Consistent marginals for a spin-1 Heisenberg strip with two sites, three triangles and one square per cell

Each cell n ∈ ℤ has spins aₙ and bₙ of length 1 (ħ = 1), and

H = Σₙ [aₙ·bₙ + bₙ·aₙ₊₁ + aₙ·aₙ₊₁ + aₙ·aₙ₊₂ + bₙ·bₙ₊₁].

Bound the ground-state energy per cell, e, by requiring a cluster's density matrix to look translation invariant.

Gaps and percentages come from the printed, rounded numbers, unless stated otherwise.

On the consecutive sites a₁, b₁, a₂, b₂, a₃ (written a₁…a₃), sharing each term equally among its copies gives

K = (1/2) (a₁·b₁ + a₂·b₂ + b₁·a₂ + b₂·a₃ + a₁·a₂ + a₂·a₃) + a₁·a₃ + b₁·b₂,

whose translates add up to H. The lowest sectors of K begin at −(13 + √41)/4 ≈ −4.851 for total spin 0 (6 multiplets), −4.646 for 1 (15) and −3.351 for 2 (15). So e ≥ −4.851 (bounds are verified and rounded outwards). Averaged over translations, the true state has the same reduced density matrix (marginal) on a₁b₁a₂ and a₂b₂a₃, and minimizing ⟨K⟩ under that condition raises the bound to −4.336. To see what matters, each row below requires one more operator to have the same mean on all its copies in the cluster. Each was picked for its gain and simplicity, from up to 13 tried at that step.

operator | copies' means in the previous optimal density matrix | e ≥ | part of the full gain so far | lost if only this row is dropped (from unrounded values)
(aₙ·bₙ)² | 2.02, 1.03 | −4.630 | 43% | 3%
bₙ·aₙ₊₁ | 0.11, −0.98 | −4.434 | 81% | 8%
{bₙ·aₙ, aₙ·aₙ₊₁} (anticommutator) | −0.47, 1.34 | −4.381 | 91% | 2%
{aₙ·aₙ₊₁, aₙ₊₁·bₙ} (anticommutator) | 0.29, −0.54 | −4.378 | 92% | 2%
aₙ·bₙ | −0.60, −0.24 | −4.350 | 97% | 8%
(bₙ·aₙ₊₁)² | 1.49, 1.64 | −4.336 | 100% | 3%

The multipliers of these conditions add terms that cancel between translates. Rounded, they give the certificate

K′ = 0.25 a₁·b₁ + 0.75 a₂·b₂ + 0.75 b₁·a₂ + 0.25 b₂·a₃ + 0.5 a₁·a₂ + 0.5 a₂·a₃ + a₁·a₃ + b₁·b₂ + 0.15 (a₁·b₁)² − 0.15 (a₂·b₂)² − 0.05 {b₁·a₁, a₁·a₂} + 0.05 {b₂·a₂, a₂·a₃} + 0.05 {a₁·a₂, a₂·b₁} − 0.05 {a₂·a₃, a₃·b₂} − 0.15 (b₁·a₂)² + 0.15 (b₂·a₃)².

The lowest sectors of K′ begin at −4.334 for total spin 0, −4.347 for 1 and −2.999 for 2. So e ≥ −4.347. The last row's −4.336 uses the multipliers before rounding, in a separate certificate.

Matrix-product states of bond dimension χ give e ≤ −2.885 (χ = 2), −3.099 (χ = 4), −3.217 (χ = 8), −3.295 (χ = 16) and −3.354 (χ = 32). The best product state found has −2.620, so the correlation energy is about 0.734. The table's three lower bounds impose no condition, equal means for the terms of H, and equal marginals. The gap from the third to −3.354 is given relative to the correlation energy.

best cluster tried of each length | states | no condition | terms of H | marginals | gap | time
a₁…a₃ | 243 | −4.851 | −4.716 | −4.336 | 134% | 0.3 s
a₁…b₃ | 729 | −4.285 | −3.994 | −3.882 | 72% | 0.2 s
a₁…a₄ | 2187 | −4.338 | −3.876 | −3.828 | 65% | 0.6 s
a₁…b₄ | 6561 | −4.116 | −3.845 | −3.828 | 65% | 6 s

Hence −3.828 ≤ e ≤ −3.354. The lower bound comes from the marginals on a₁…a₄, by a separate certificate that is not printed. On a₁…b₄, operators outside H close 3% of the gap left at −3.845.

uncertified mean (a selection) | optimum on 5 spins | on 8 | trial state
aₙ·bₙ | −0.583 | −0.385 | −0.630
bₙ·aₙ₊₁ | −0.583 | −0.385 | −0.630
aₙ·aₙ₊₁ | −0.100 | −0.001 | −0.326
aₙ·aₙ₊₂ | −1.834 | −1.822 | −0.967
bₙ·bₙ₊₁ | −1.235 | −1.235 | −0.802
(aₙ·bₙ)² | 1.594 | 1.444 | 1.539
{bₙ·aₙ, aₙ·aₙ₊₁} | −0.634 | −0.485 | −0.345
{aₙ·aₙ₊₁, aₙ₊₁·bₙ} | −0.634 | −0.485 | −0.345

The optimum has entropy 1.87 bits on a₁…a₃ but 4.34 on a₁b₁a₂, a drop that no translation-invariant state can have. On a₁…b₄ the drop is 3.1 bits.